Delsarte–Yudin and Cohn–Woo three-point bounds for 32 particles on the sphere S⁴ with the Coulomb repulsion 1/r

N = 32 classical particles lie on the unit sphere in ℝ⁵, and r is the chord between two. The energy E sums 1/r over all 496 pairs, and E₀ is its minimum.

Bounds are rounded outwards (lower ones down, upper ones up). The percentages that pairs and triples leave or close come from the printed bounds, and shares of the slack are rounded so that they add up.

With t = x·y = 1 − r²/2, a pair has f(t) = 1/(2 − 2t)^(1/2). The zonal polynomials of S⁴ are P₁ = t, P₂ = (5t² − 1)/4, P₃ = (7t³ − 3t)/4, P₄ = (21t⁴ − 14t² + 1)/8, P₅ = (33t⁵ − 30t³ + 5t)/8, P₆ = (429t⁶ − 495t⁴ + 135t² − 5)/64, … By the addition theorem, each structure factor S_k = 1 + (1/16) Σ_pairs P_k(t) is a sum of squares. For h = Σ c_k P_k,
E = 512 c₀ − 16 h(1) + Σ_pairs (f − h) + 16 Σ_(k≥1) c_k S_k,
so E₀ ≥ 512 c₀ − 16 h(1) if h ≤ f and c₁, c₂, … ≥ 0.

Where should h touch f? The uniform moments are ⟨t^j⟩ = 0, 1/5, 0, 3/35, 0, 1/21, … If S₁ to S_m vanished, a particle's 31 partners would have Σ t^j = 32⟨t^j⟩ − 1 = −1, 27/5, −1, 61/35, −1, 11/21, … up to j = m. Rule m, the Gauss or Radau quadrature for these sums, puts w partners at each root t of a polynomial. As f's derivatives are nonnegative, its Hermite interpolant there is an h ≤ f. Each has c_k ≥ 0, and proves E₀ ≥ 16 Σ w f. The last column is the rule's own 1 + Σ w P_(m+1)(t), which no real configuration can make negative. All entries are calculated from the unrounded t and w.
m | polynomial | t (w) | f(t) | lower bound | S_(m+1)
1 | 31t + 1 | −1/31 (31) | 0.6960 | 345.2 | −6.7
2 | (t + 1)(75t − 11) | −1 (4.84), 0.147 (26.16) | 0.5000, 0.7655 | 359.12 | −6.6
3 | 65t² + 10t − 11 | −0.495 (13.85), 0.342 (17.15) | 0.5782, 0.8714 | 367.27 | −1.8
4 | (t + 1)(77t² − 2t − 11) | −1 (1.13), −0.365 (15.28), 0.391 (14.59) | 0.5000, 0.6052, 0.9062 | 368.563 | −0.39
5 | 42t³ + 35t² − 8t − 5 | −0.898 (1.85), −1/3 (14.95), 0.398 (14.19) | 0.5133, 0.6124, 0.9112 | 368.671 | 3.5
At m = 6, the rule has a root outside (−1, 1). Rule 5 has S₇ = 1.6, S₈ = −0.71, S₉ = 0.86, S₁₀ = 1.2, S₁₁ = 1.2. Imposing S_k ≥ 0 up to k = 20 gives 368.679.

For an explicit h of degree 5, round the nodes to −0.9, −0.9, −0.3, −0.3, 0.4, 0.4 (doubled where h is tangent). Calculated unrounded and shown to 6 decimals, f's divided differences are
order 0: 0.512989, 0.512989, 0.620174, 0.620174, 0.912871, 0.912871
order 1: 0.134997, 0.178641, 0.238528, 0.418139, 0.760726
order 2: 0.072739, 0.099813, 0.256587, 0.48941
order 3: 0.045122, 0.120595, 0.332605
order 4: 0.058057, 0.163084
order 5: 0.08079
h = 0.512989 + 0.134997(t + 0.9) + 0.072739(t + 0.9)² + 0.045122(t + 0.9)²(t + 0.3) + 0.058057(t + 0.9)²(t + 0.3)² + 0.08079(t + 0.9)²(t + 0.3)²(t − 0.4)
= 0.706247 + 0.349412t + 0.270814t² + 0.266864t³ + 0.219637t⁴ + 0.08079t⁵
= 0.779235 + 0.483018 P₁ + 0.333791 P₂ + 0.194463 P₃ + 0.083671 P₄ + 0.019586 P₅.
Here f − h = (t + 0.9)²(t + 0.3)²(t − 0.4)² f⁽⁶⁾(ξ)/720 ≥ 0, h(1) = 1.89376 and E₀ ≥ 368.66.

Could real particles follow rule 5? Call its shells A, B, C. The polynomials ℓ_a = Σ ℓ_ak P_k that are 1 on shell a and 0 on the others are 0.0922 − 0.0881 P₁ + 1.0939 P₂, 0.3808 − 1.2115 P₁ − 1.9385 P₂, 0.5271 + 1.2997 P₁ + 0.8445 P₂. Sums of their products would be uniform averages, so a pair in shell c, at t, would carry 32 Σ ℓ_ak ℓ_bk P_k(t)/n_k − ℓ_a(1)δ_bc − ℓ_b(1)δ_ac triangles with the other sides a and b, where n_k = 1, 5, 14 counts harmonics. The table uses the unrounded t and ℓ, and takes each triangle on one of its sides.
ab on c | Gram determinant | count
AA on A | −2.865 | 0.103
AB on A | −1.261 | −0.393
AC on A | −0.129 | 1.141
BB on A | −0.228 | 2.712
BC on A | 0.163 | 12.635
CC on A | −0.407 | 0.419
BB on B | 0.593 | 6.092
BC on B | 0.708 | 7.526
CC on B | 0.467 | 5.105
CC on C | 0.651 | 7.762
The count is negative for AB on A. The count is positive, although a negative determinant forbids the triangle, for AA on A, AC on A, BB on A and CC on A.

For three distinct particles x, y, z let u = x·y, v = x·z, p = y·z − uv and q = (1 − u²)(1 − v²). The zonal polynomials of the azimuths about x become Q₀ = 1, Q₁ = p, Q₂ = (4p² − q)/3, Q₃ = 2p³ − pq, Q₄ = (16p⁴ − 12p²q + q²)/5, Q₅ = (16p⁵ − 16p³q + 3pq²)/3, … Averaged over triples, M_k[i, j] = 30⟨u^i v^j Q_k⟩ + ⟨u^(i+j) (1 − u²)^k⟩ is positive semidefinite, by the same addition theorem, and the Gram determinant requires q ≥ p². A semidefinite program adds this up to total degree D, and interval arithmetic verifies its bound.
D | moments | nearest shells t (w) with w > 0.06, uncertified | lower bound | seconds
10 | 66 | −1 (0.6), −0.94 (0.5), −0.43 (10.3), −0.17 (5.7), 0.4 (13.8) | 368.7187 | 2.2
12 | 101 | …, −0.46 (7.3), −0.27 (7.6), 0.04 (1.3), 0.4 (12.4), 0.48 (1.2) | 368.7512 | 1.6
14 | 146 | …, −0.36 (10.7), −0.11 (2.6), 0.26 (1.9), 0.41 (12.1), 0.56 (0.1) | 368.7657 | 10
16 | 203 | …, −0.41 (11.4), −0.21 (2.7), −0.01 (2), 0.37 (6.8), 0.44 (6.8) | 368.7765 | 35

The best of 1000 numerical descents has, numerically, 2 kinds of site (20 + 12). Its pairs lie at t = −1 (×16), −0.447 (×120), −1/3 (×90), −1/5 (×30), 1/5 (×30), 1/3 (×90), 0.447 (×120), where f = 0.5000, 0.5878, 0.6124, 0.6455, 0.7906, 0.8660, 0.9511 (at the unrounded t). Its verified energy gives 368.7765 ≤ E₀ ≤ 368.7989. Random positions average 396.80, so the correlation energy (the amount that the upper bound saves) is 28.00. Pairs alone leave 0.43% of the correlation energy. Triples close 33.1% of that at D = 10, 60.2% at D = 12, 72.3% at D = 14 and 81.3% at D = 16, leaving 0.080%.

At D = 12 the gain over pairs (uncertified) falls to 93% without M₀, 25% without M₁, 52% without M₂ and 71% without M₃. It stays above 95% without any one of q ≥ p², M₄ and M₅. These tests don't cover the other constraints. At D = 16, S₁ to S₉ are 0, 0.00039, 0, 0.0019, 0.057, 3.8, 0.39, 0.79, 0.082 in the relaxed optimum (where 0 means under 10⁻⁴) and 0, 0, 0, 0.0053, 0, 4.1, 0, 0.95, 0 in the trial. On the trial, the certificate's slack comes from penalized triangles (47%), M₄ (22%), M₃ (17%), M₀ (12%) and smaller terms (2%). No pair's slack can exceed the gap, so interval bounds on it show that a ground state has every r ≥ 0.51.